Seven quantum particles joined as a network of 16 bonds: bounds from springs

Seven distinguishable particles of mass 1 move in the two-dimensional continuum at zero total momentum. They are bonded along 12, 13, 14, 15, 16, 23, 24, 25, 26, 34, 35, 36, 37, 45, 46, 56, and H = Σpᵢ²/2mᵢ + Σ_bonds v(r), with ħ = 1. Bound the ground-state energy E for v = −1/r and v = r^(3/2).

Bounds are rounded outwards (lower ones down, upper ones up), and the constants in their formulas in the safe direction. Percentages come from the printed numbers.

If the kinetic energy is at least Σap², with each p conjugate to its bond, then E is at least the sum of the lowest levels e(a) of ap² + v. The naive split divides each particle's 1/2m equally among its bonds. Any springs kr²/2 on the bonds give a split that wastes nothing: if their ground state has ⟨r²⟩ = D on a bond, then a = kD²/2 and p = Σₗ⟨rₗ·r⟩pₗ/⟨r²⟩ (optimized Hall–Post). In the tables D, a and e are rounded down in turn, and sums count each bond of a row. For k = 1 the normal modes' z = ω² solve (z − 1)(z − 6)⁴(z − 7) = 0, and are 1, 6, 6, 6, 6, 7, so Σω = ΣD ≈ 13.44.
bonds | naive a | D | a
12, 14, 15, 16, 24, 25, 26, 45, 46, 56 | 1/10 + 1/10 = 1/5 | 0.8164965 | 0.3333332
13, 23, 34, 35, 36 | 1/10 + 1/12 = 11/60 | 0.8008905 | 0.3207127
37 | 1/12 + 1/2 = 7/12 | 1.2742918 | 0.8119097

For v = −1/r, scaling gives e(a) = −1/a. The best springs obey k ∝ 1/D^(3/2), solved by iteration (0.06 s) and rounded.
bond | naive e | e at k = 1 | tuned k | D | a | e
12 (×10) | −5.000 | −3.001 | 0.99 | 0.8199 | 0.3327 | −3.006
13 (×5) | −5.455 | −3.119 | 1 | 0.8150 | 0.3321 | −3.012
37 | −1.715 | −1.232 | 0.11 | 3.5330 | 0.6865 | −1.457
Summing over bonds gives E ≥ −78.990 (naive), −46.837 (k = 1) and −46.577 (tuned k). Parabolas α + 3.42 kr²/2 that touch v lie above it, so envelope theory gives Σα + Σω ≤ −34.906 + 12.582 × √3.42, and E ≤ −11.637. A Gaussian with variances sD has ⟨H⟩ ≤ 3.1453/s − 21.449/√s, so E ≤ −36.567 at s = 0.086. Write it as exp(−ρ²/4s). Any function of this hyperradius ρ sees at most −1.0485∇² − 69.541/ρ in 12 dimensions, the operator that reproduces those terms, so E ≤ −38.117.
Thus −46.577 ≤ E ≤ −38.117. Relative to the best upper bound, the three splits fall short by 107%, 23% and 22%, and the envelope misses by 69%. Tuning the springs closes 3% of the gap left at k = 1.

For v = r^(3/2), scaling gives e(a) ≥ 1.88446 a^(3/7). The best springs obey k ∝ 1/D^(1/4), solved by iteration (0.05 s) and rounded.
bond | naive e | e at k = 1 | tuned k | D | a | e
12 (×10) | 0.945 | 1.176809 | 1 | 0.8164965 | 0.3333332 | 1.176809
13 (×5) | 0.910 | 1.157503 | 1 | 0.8021695 | 0.3217379 | 1.159088
37 | 1.495 | 1.723473 | 0.88 | 1.3513620 | 0.8035188 | 1.715816
Summing over bonds gives E ≥ 15.495 (naive), 19.279078 (k = 1) and 19.279346 (tuned k). Parabolas α + 1.69 kr²/2 that touch v lie above it, so envelope theory gives Σα + Σω ≤ 2.879 + 13.366 × √1.69, and E ≤ 20.255. A Gaussian with variances sD has ⟨H⟩ ≤ 3.34126/s + 21.7645 s^(3/4), so E ≤ 19.300 at s = 0.404. Functions of its hyperradius see at most −1.11376∇² + 3.42807 ρ^(3/2) in 12 dimensions, so E ≤ 19.295.
Thus 19.279346 ≤ E ≤ 19.295. Relative to the best upper bound, the three splits fall short by 20%, 0.083% and 0.081%, and the envelope misses by 5.0%. Tuning the springs closes 2% of the gap left at k = 1.